A moment hierarchy for spins 1/2 on a polyhedron of 18 pentagons and 2 hexagons

All 33 sites have spin s = 1/2. H = Σ J Sᵢ·Sⱼ over 51 bonds:
J = 1 on the path 1–2–…–33, 1–23, 1–33, 2–13, 3–22, 4–12, 5–9, 6–22, 7–20, 8–18, 10–17, 11–15, 14–30, 14–33, 16–29, 18–28, 19–26, 21–25, 24–32, 27–31
It has 8.6×10⁹ states and 12 site symmetries. Enclose its ground-state energy E₀.

Bounds are rounded outwards (lower ones down, upper ones up). Gaps and percentages come from the printed bounds.

Luttinger–Tisza. As a matrix, J + diag(μ) ⪰ 0 for μ = 2.12 on {1,2,7,16,20,29}, 2.2 on {3,6,8,13,15,17,19,21,23,28,30,33}, 2.46 on {4,5,9,10,11,12,24,25,26,27,31,32} and 3.02 on {14,18,22}. Then H + ½Σ μSᵢ² is a sum of squares, and E₀ ≥ −½Σ μ s(s+1) = −½(6×2.12×0.75 + 12×2.2×0.75 + 12×2.46×0.75 + 3×3.02×0.75) ≥ −29.138. With s² instead, unentangled states have ⟨H⟩ ≥ −9.713.

Or split H into solvable pieces and their symmetry images, and add up the minima. S(A) sums the spins on the sites A:
  0.5 S₁₄·S(13,15,30,33) ≥ −0.5×(1/2)×(2 + 1) = −0.75; likewise S₁₈·S(8,17,19,28) and S₂₂·S(3,6,21,23)
  0.5 S₁·S(2,23,33) ≥ −0.5×(1/2)×(3/2 + 1) = −0.625 [6 images]
  0.5 S₃·S(2,4,22) ≥ −0.5×(1/2)×(3/2 + 1) = −0.625 [12 images]
  0.5 S₄·S(3,5,12) ≥ −0.5×(1/2)×(3/2 + 1) = −0.625 [12 images]
Pairs in several pieces get their full J: 2×0.5 = 1 on 1–2, 1–23, 3–4, 3–22, 4–5, 4–12 (and pairs equivalent by symmetry). So E₀ ≥ −3×0.75 − 6×0.625 − 12×0.625 − 12×0.625 = −21. Luttinger–Tisza's optimum would make 0.5 S₁₄·S(13,15,30,33) ≈ −1.13, below its minimum.

Singlets on 1–33, 2–13, 3–22, 4–12, 5–6, 7–20, 8–9, 10–17, 11–15, 14–30, 16–29, 18–28, 19–26, 21–25, 24–32, 27–31 give E₀ ≤ −16×0.75 = −12.

Matrix-product states of spin 1/2 keeping 10, 30, 100 and 300 multiplets (44 s) certify E₀ ≤ −15.275, −15.699, −15.902 and −15.984. From below, minimize ⟨H⟩ over moments that obey ⟨O†O⟩ ≥ 0 for O in a growing span of operators, and two commutator conditions that any ground state meets. Quadratics are Sᵢ·Sⱼ, Sᵢ×Sⱼ and the symmetric traceless tensors SᵢᵃSⱼᵇ. Gaps are relative to the best trial energy, −15.984:
  the identity and the 33 spins, which is Luttinger–Tisza with the best μ (54 moments, <0.1 s): E₀ ≥ −29.081, gap 82%
  + quadratics on the 51 bonds (388 moments, 0.3 s): E₀ ≥ −18.621, gap 16%
  + ⟨[H, Sᵢ·Sⱼ×Sₖ]⟩ = 0 on connected sites, where it needs no new moments (388 moments, 0.2 s): no equation qualifies yet, so no gain
  + ⟨[O†, [H, O]]⟩ ≥ 0 on bonds (399 moments, 0.4 s): E₀ ≥ −18.030, gap 13%
So −0.5464 ≤ E₀/33 ≤ −0.4843. Entanglement gains at least −9.713 + 15.984 = 6.271, and the enclosure's width, 2.046, is 33% of that.

The quadratics gain 10.46 in reaching −18.621. That bound barely changes without Sᵢ·Sⱼ, falls to −21.473 (27% of the gain lost) without Sᵢ×Sⱼ and barely changes without the tensors.

Uncertified mean ⟨Sᵢ·Sⱼ⟩ in the last relaxation (trial state in brackets), for 99 of the 528 pairs:
  distance 1: −0.319 (−0.269) on 3 pairs like 1–2, −0.376 (−0.348) on 12 pairs like 1–23, −0.378 (−0.266) on 12 pairs like 3–4, −0.312 (−0.283) on 12 pairs like 3–22, −0.368 (−0.367) on 6 pairs like 4–5, −0.347 (−0.368) on 6 pairs like 4–12
  distance 2: 0.058 (0.051) on 12 pairs like 1–3
  distance 3: −0.034 (−0.024) on 12 pairs like 1–4
  distance 4: 0.074 (−0.0001) on 12 pairs like 1–5
  distance 5: −0.095 (0.005) on 12 pairs like 1–8
The pieces' gap of 31% arises as the trial state's unrounded correlations give 0.5 S₁₄·S(13,15,30,33) ≈ −0.57 against −0.75, 0.5 S₁·S(2,23,33) ≈ −0.48 against −0.625, 0.5 S₃·S(2,4,22) ≈ −0.45 against −0.625 and 0.5 S₄·S(3,5,12) ≈ −0.50 against −0.625.

With ⟨H⟩ at most the trial energy, quadratics and commutators certify that in any ground state ⟨Sᵢ·Sⱼ⟩, averaged over the 12 pairs like 3–4, is in [−0.639, −0.007], out of [−0.75, 0.25]. Likewise S(S+1) ≤ 53.3, so the total spin is at most 13/2.